The 3dσ level of an electron and the charges 5 and −2 at R = 10 bohr

An electron in ℝ³ has H = −½Δ − 5/r_A + 2/r_B in atomic units, with A and B fixed 10 apart. In ξ = (r_A+r_B)/10 and η = (r_B−r_A)/10, 3dσ has axial angular momentum m = 0, no node in ξ and 2 nodes in η. We enclose the 3dσ eigenvalue E.

Bounds are rounded outwards (lower ones down, upper ones up). Gaps and percentages come from the printed numbers, unless stated otherwise.

At R = 0 the level is the 3d state of charge 3, at −1/2. At large R, 3dσ becomes A's n = 3 parabolic state with n₁ = 0, n₂ = 2, at −25/18. The multipole series −25/18 + 2/R + 18/(5R²) + 144/(25R³) estimates −1.14713, without proof.

With E = −(1/50)p², 2r_Ar_B(H−E) splits into
X = −∂(ξ²−1)∂ + p²(ξ²−1) − 30ξ on ξ > 1 and Y = −∂(1−η²)∂ + p²(1−η²) − 70η on |η| < 1.
Let α be X's lowest eigenvalue, and β Y's third. Both grow with p, and they cancel at the p of 3dσ. So any p and λ with α ≥ λ ≥ −β prove E ≥ −(1/50)p², and the reverse inequalities prove the reverse.

For a lower bound take p = 8.5 and λ = −15, and put ν = 30/2p = 30/17 and x = 17(ξ−1). Expand in Laguerre functions, f = e^(−x/2) Σ cₖLₖ(x). X is the diagonal 34(k+1/2) − ν(ν−1) − 30, plus D†D with D = x d/dx + x/2 − 13/17. D†D is a sum of squares that link neighbouring k. Dropping the squares that reach k ≥ 2 can only lower X + 15. It leaves a diagonal tail ≥ 68.6 and this form, exact in the proof and rounded here:
0.6505c₀² + 34.65c₁² + (0.7647c₀ + c₁)².
Gaussian elimination, here and below on the exact form, gives the pivots 1.24 (c₀), 35.2 (c₁). Each negative one counts an eigenvalue under λ, and with no negative pivot, α ≥ −15.

On series Σ (2l+1)uₗPₗ(η) of Legendre polynomials, Y − 15 has the form Σ [(2l+1)(l²+l−85)uₗ² + 70(l+1)(uₗ−uₗ₊₁)² + 72.25(l+1)(l+2)(uₗ−uₗ₊₂)²/(2l+3)]. Dropping the squares that reach l ≥ 10 leaves a tail ≥ 25 and this symmetric 10×10 band matrix:
l | diagonal | to l+1 | to l+2 | pivot
0 | 33.17 | −70 | −48.17 | 33.2
1 | 47.7 | −140 | −86.7 | −100
2 | 127.0 | −210 | −123.9 | 641
3 | 226.3 | −280 | −160.6 | 301
4 | 365.9 | −350 | −197.0 | 81.6
5 | 559.0 | −420 | −233.4 | −2579
6 | 817.8 | −490 | −269.7 | 1366
7 | 1154 | −560 | −306 | 1089
8 | 1239 | −630 | – | 824
9 | 1031 | – | – | 156
With 2 negative pivots, β ≥ 15 and E ≥ −(1/50)(8.5)² ≥ −1.45.

For an upper bound keep every square, but set the coefficients with k ≥ 2 or l ≥ 10 to zero, which can only raise α and β. At p = 7.3, λ = −16 and ν = 150/73, X + 16 gives
−1.567c₀² + 27.63c₁² + (1.055c₀ + c₁)² + (0.05479c₁)²,
which is about −0.45 at (c₀, c₁) = (1, 0), so α < −16. Y − 16 gives Σ [(2l+1)(l²+l−86)uₗ² + 70(l+1)(uₗ−uₗ₊₁)² + 53.29(l+1)(l+2)(uₗ−uₗ₊₂)²/(2l+3)]:
l | diagonal | to l+1 | to l+2 | pivot
0 | 19.53 | −70 | −35.53 | 19.5
1 | 21.95 | −140 | −63.95 | −229
2 | 76.88 | −210 | −91.35 | 324
3 | 154.4 | −280 | −118.4 | 116
4 | 272.7 | −350 | −145.3 | −627
5 | 444.6 | −420 | −172.2 | 1051
6 | 682.3 | −490 | −198.9 | 650
7 | 997.9 | −560 | −225.7 | 532
8 | 1403 | −630 | – | 360
9 | 1911 | – | – | −624
With 3 negative pivots, β < 16 and E < −1.06.

Keeping N Laguerre and L Legendre terms, and tuning p, gives these bounds on E. The spreads are the distances between the two bounds on α, and on β, at the true p.
N | L | α spread | β spread | lower | upper | gap/(−E) | time
0 | 0 | – | – | −44.0 | none | – | 6 ms
2 | 4 | 4×10⁻⁷ | 115 | −24.2 | −0.1 | 2100% | 10 ms
2 | 6 | 4×10⁻⁷ | 69 | −9.55 | −0.56 | 783% | 10 ms
2 | 8 | 4×10⁻⁷ | 24 | −3.75 | −0.91 | 247% | 9 ms
2 | 10 | 4×10⁻⁷ | 6 | −1.33 | −1.10 | 20% | 9 ms
2 | 12 | 4×10⁻⁷ | 0.6 | −1.165 | −1.144 | 1.8% | 9 ms
2 | 14 | 4×10⁻⁷ | 0.02 | −1.14801 | −1.14739 | 0.054% | 10 ms
2 | 16 | 4×10⁻⁷ | 0.0003 | −1.1474908 | −1.1474817 | 0.00079% | 10 ms
2 | 18 | 4×10⁻⁷ | 2×10⁻⁶ | −1.147482808 | −1.147482724 | 7.3×10⁻⁶% | 10 ms
The first row, with no squares, solves 2p + 15/p − 225/p² = 94. With long cuts but one whole group of squares omitted, the bound is −9.79 without p²(1−η²) (753% too low), −3.48 without 70(1−η) (203% too low) and −1.176 without D†D (2.5% too low). The estimate −1.14713 was 0.031% too high.

Uncertified, the eigenfunctions of X and Y for 3dσ have ⟨ξ⟩ = 1.070, ⟨ξ²⟩ = 1.151, ⟨η⟩ = 0.695 and ⟨η²⟩ = 0.525. So ⟨1/r_A⟩ = (1/5)(1.070 + 0.695)/(1.151 − 0.525) = 0.564, ⟨1/r_B⟩ = (1/5)(1.070 − 0.695)/(1.151 − 0.525) = 0.120. Their unrounded values give ⟨−½Δ⟩ = 1.43 and, by the virial theorem, dE/dR = −0.029.

Stretching the pair in 3dσ, cuts that reach a gap of 0.01% before rounding give:
R | p | N | L | E
5 | 3.2 | 3 | 12 | [−0.82481, −0.82479]
10 | 7.6 | 2 | 15 | [−1.1476, −1.1474]
15 | 12 | 2 | 18 | [−1.2380, −1.2378]
25 | 20 | 2 | 23 | [−1.3029, −1.3027]
40 | 33 | 2 | 29 | [−1.3366, −1.3365]
80 | 66 | 2 | 40 | [−1.3634, −1.3632]